Ground state of a quantum graph with one independent loop and six Dirichlet ends

The wires are AB, BC, BD, CE, FG, FH, HK, IJ, JL, JM, KN, GO, KO, LO, LO, MO of length 1; CF, GM, HI, IO of length 2. On each, the Hamiltonian is −d²/dx². At an end marked O, ψ = 0. At the vertices A to N, ψ is continuous and its outgoing slopes add up to zero. Bound the lowest level λ₁.

Bounds are rounded outwards (lower ones down, upper ones up), and the tabulated energies are rounded up. Gaps come from the printed bounds.

The total length is 24, and cutting AB, BC, BD, CE, CF or KN would isolate a part from O, so rearrangement onto an interval with one free end gives λ₁ ≥ π²/2304 ≥ 0.00428.

The torsion function w solves −w″ = 1. Its vertex values, named after the vertices, obey Σ(own − neighbour's)/ℓ = Σℓ/2, summed over a vertex's wires, of lengths ℓ:

2A − 2B = 1
−2A + 6B − 2C − 2D = 3
−2B + 5C − 2E − F = 4
−2B + 2D = 1
−2C + 2E = 1
−C + 5F − 2G − 2H = 4
−2F + 5G − M = 4
−2F + 5H − I − 2K = 4
−H + 4I − 2J = 5
−2I + 6J − 2L − 2M = 3
−2H + 6K − 2N = 3
−2J + 6L = 3
−G − 2J + 5M = 4
−2K + 2N = 1

So (A, B, C, D, E, F, G, H, I, J, K, L, M, N) = (11043, 10806, 9621, 11043, 9858, 4881, 2668, 3776, 2498, 1923, 2362, 878, 1682, 2599)/474.

wire | ℓ | w, with x from the first end | maximum | ∫w | ∫w²
AB | 1 | 3681/158 − x²/2 | 23.297 at A | 23.13 | 535.1
BC | 1 | 1801/79 − 2x − x²/2 | 22.80 at B | 21.63 | 468.4
BD | 1 | 1801/79 + x − x²/2 | 23.297 at D | 23.13 | 535.1
CE | 1 | 3207/158 + x − x²/2 | 20.80 at E | 20.63 | 425.7
CF | 2 | 3207/158 − 4x − x²/2 | 20.30 at C | 31.26 | 505.4
FG | 1 | 1627/158 − 988x/237 − x²/2 | 10.30 at F | 8.05 | 66.6
FH | 1 | 1627/158 − 434x/237 − x²/2 | 10.30 at F | 9.22 | 85.4
GM | 2 | 1334/237 − 19x/474 − x²/2 | 5.629 at G | 9.84 | 49.2
HI | 2 | 1888/237 − 55x/158 − x²/2 | 7.966 at H | 13.90 | 97.9
HK | 1 | 1888/237 − 1177x/474 − x²/2 | 7.966 at H | 6.56 | 43.8
IJ | 1 | 1249/237 − 169x/237 − x²/2 | 5.270 at I | 4.75 | 22.7
JL | 1 | 641/158 − 404x/237 − x²/2 | 4.057 at J | 3.04 | 9.6
JM | 1 | 641/158 − 2x/237 − x²/2 | 4.057 at J | 3.89 | 15.1
KN | 1 | 1181/237 + x − x²/2 | 5.483 at N | 5.32 | 28.3
GO | 1 | 1334/237 − 2431x/474 − x²/2 | 5.629 at G | 2.90 | 11.0
IO | 2 | 1249/237 − 775x/474 − x²/2 | 5.270 at I | 5.94 | 22.3
KO | 1 | 1181/237 − 2125x/474 − x²/2 | 4.983 at K | 2.57 | 8.7
LO | 1 | 439/237 − 641x/474 − x²/2 | 1.852 at L | 1.01 | 1.3
LO | 1 | 439/237 − 641x/474 − x²/2 | 1.852 at L | 1.01 | 1.3
MO | 1 | 841/237 − 1445x/474 − x²/2 | 3.549 at M | 1.86 | 4.5

For a positive function, the least value of −w″/w is a lower bound (Barta), so λ₁ ≥ 1/max w ≥ 0.04292. As a trial state, w gives λ₁ ≤ ∫w/∫w² ≈ 199.6/2937, at most 0.06797.

Grounding one more vertex (ψ = 0 there) gives a lowest level of at most λ₂. The new torsion function peaks at 6.860 for A, 5.082 for B, 4.633 for C, 6.860 for D, 7.728 for E, 13 for F, 19.37 for G, 18.19 for H, 21.90 for I, 22.46 for J, 21.41 for K, 23.11 for L, 22.42 for M and 22.43 for N. With C grounded it has A = 3, B = 5/2, D = 3, E = 1/2, F = 3418/941, G = 7852/2823, H = 12137/2823, I = 11102/2823, J = 3026/941, K = 17783/5646, L = 8875/5646, M = 7460/2823, N = 10303/2823 and peaks on HI, so Barta gives λ₂ ≥ 0.215.

With more digits, the energy of w is 199.62/2937.2 ≈ 0.06796, and its variance is 24/2937.2 − 0.06796² ≈ 0.003552. Temple's bound is 0.06796 − 0.003552/(0.215 − 0.06796), so λ₁ ≥ 0.04380, above Barta's 0.04292. Each further step solves −v″ = w and replaces w by v. The table gives its energy and variance, and Temple's bound both with λ₂ ≥ 0.215 and with λ₂ ≥ 0.303, which an exact count of levels proves.

step | upper | variance | lower, with 0.215 | with 0.303 | smaller gap/upper | time so far
1 | 0.067965 | 0.003552 | 0.04380 | 0.05285 | 22% | <1 ms
2 | 0.058397 | 8.78×10⁻⁵ | 0.05783 | 0.05803 | 0.63% | 4 ms
3 | 0.058058 | 3.14×10⁻⁶ | 0.058037 | 0.058045 | 0.022% | 8 ms
4 | 0.058045622 | 1.14×10⁻⁷ | 0.05804489 | 0.05804515 | 0.00081% | 10 ms